Ranking seven arrangements of BeH₂⁴⁺ at R = 2 bohr

Two electrons move in the continuum around fixed charges Z = 4, 1 and 1. In atomic units Ĥ is the sum of h = −∇²/2 − ΣZ/r for each electron and the Coulomb energies among the electrons and among the centres. With R = 2, the shapes are:
(a) H(1), Be and H(2) lie on a line in that order, with spacing R (D∞h)
(b) Be, H(1) and H(2) lie on a line in that order, with spacing R (C∞v)
(c) H(1) and H(2) are each a distance R from Be, at an angle of 90° (C2v, in the yz plane)
(d) Be and H(2) are each a distance R from H(1), at an angle of 90° (Cs)
(e) H(1) and H(2) are each a distance R from Be, at an angle of 120° (C2v, in the yz plane)
(f) Be and H(2) are each a distance R from H(1), at an angle of 120° (Cs)
(g) Be, H(1) and H(2) form an equilateral triangle of side R (C2v, in the yz plane)
How are their lowest singlets and triplets ordered?

Bounds are rounded outwards (lower ones down, upper ones up). Widths come from the printed bounds.

Each shape's own Coulomb energy, and certified bounds on its lowest one-electron levels, are:

shape | centres' energy | lower bounds on the levels of h
(a) | 2·4/2 + 1/4 = 4.25 | 1σg −9.003, 1σu −3.200, 2σg −3.059
(b) | 1/2 + 4/2 + 4/4 = 3.5 | 1σ −8.752, 2σ −3.157, 1π −2.717
(c) | 2·4/2 + 1/2.828 ≈ 4.354 | 1a₁ −9.005, 2a₁ −3.322, 1b₂ −3.120
(d) | 1/2 + 4/2 + 4/2.828 ≈ 3.914 | 1a′ −8.888, 2a′ −3.283, 3a′ −2.853
(e) | 2·4/2 + 1/3.464 ≈ 4.289 | 1a₁ −9.003, 2a₁ −3.204, 1b₂ −3.165
(f) | 1/2 + 4/2 + 4/3.464 ≈ 3.655 | 1a′ −8.791, 2a′ −3.205, 3a′ −2.764
(g) | 1/2 + 2·4/2 = 4.5 | 1a₁ −9.011, 2a₁ −3.470, 1b₂ −3.057

The electrons' repulsion is positive, so filling those levels gives a lower bound, called bare. Bazley's bound restores part of the repulsion, by the Cauchy–Schwarz inequality 1/r₁₂ ≥ (Q r₁₂ Q)⁻¹ on a set Q of orbital pairs. Correlated Gaussians give the upper bound. If that lies below Bazley's bound ρ on the next level of the same symmetry (or a later one, if several are treated together), their residual, weighted by the inverse kinetic energy, gives a third lower bound (Temple and Lehmann). The lowest singlet has no node and so is totally symmetric, while for other spins the lower bounds are taken over every symmetry and Gaussians are tried in the likeliest. The leading configurations' weights are uncertified. Energies below include the centres' own, unrounded. Each enclosure's width is divided by the difference between the table's highest and lowest upper bounds, and braces group overlapping enclosures.

singlet | lowest found | bare | Bazley | best enclosure | width
(a) | ¹Σg⁺ (1σg)² 98% | −13.756 | −11.561 | [−11.40608453, −11.40608084] | 0.00074%
(b) | ¹Σ⁺ (1σ)² 98% | −14.004 | −11.812 | [−11.65840094, −11.65839270] | 0.0017%
(c) | ¹A₁ (1a₁)² 98% | −13.657 | −11.461 | [−11.30552361, −11.30551600] | 0.0015%
(d) | ¹A′ (1a′)² 98% | −13.862 | −11.668 | [−11.4519555, −11.4519448] | 0.0022%
(e) | ¹A₁ (1a₁)² 98% | −13.718 | −11.525 | [−11.36882771, −11.36882134] | 0.0013%
(f) | ¹A′ (1a′)² 98% | −13.928 | −11.739 | [−11.5812655, −11.5812529] | 0.0025%
(g) | ¹A₁ (1a₁)² 98% | −13.522 | −11.330 | [−11.16088755, −11.16087903] | 0.0017%

So (b) < (f) < (d) < (a) < (e) < (c) < (g), with (b) the lowest of these by at least 0.07712720. Of 21 comparisons with the upper bounds, the bare bounds settle 0, Bazley's 11 and the best 21. Without the centres' energy the order is (g) < (c) < (e) < (a) < (d) < (f) < (b).

triplet | lowest found | bare | Bazley | best enclosure | width
(a) | ³Σu⁺ 1σg 1σu 95% | −7.953 | −7.176 | [−7.167825, −7.167637] | 0.033%
(b) | ³Σ⁺ 1σ 2σ 93% | −8.409 | −7.739 | [−7.733702, −7.733478] | 0.040%
(c) | ³A₁ 1a₁ 2a₁ 95% | −7.974 | −7.245 | [−7.235291, −7.235002] | 0.051%
(d) | ³A′ 1a′ 2a′ 94% | −8.257 | −7.579 | [−7.538938, −7.538295] | 0.11%
(e) | ³A₁ 1a₁ 2a₁ 94% | −7.919 | −7.191 | [−7.184211, −7.183932] | 0.049%
(f) | ³A′ 1a′ 2a′ 94% | −8.342 | −7.670 | [−7.661568, −7.661039] | 0.093%
(g) | ³A₁ 1a₁ 2a₁ 96% | −7.981 | −7.271 | [−7.256793, −7.256602] | 0.034%

So (b) < (f) < (d) < (g) < (c) < (e) < (a), with (b) the lowest of these by at least 0.071910. Of 21 comparisons with the upper bounds, the bare bounds settle 0, Bazley's 21 and the best 21. Without the centres' energy the order is (g) < (c) < (e) < (d) < (a) < (f) < (b).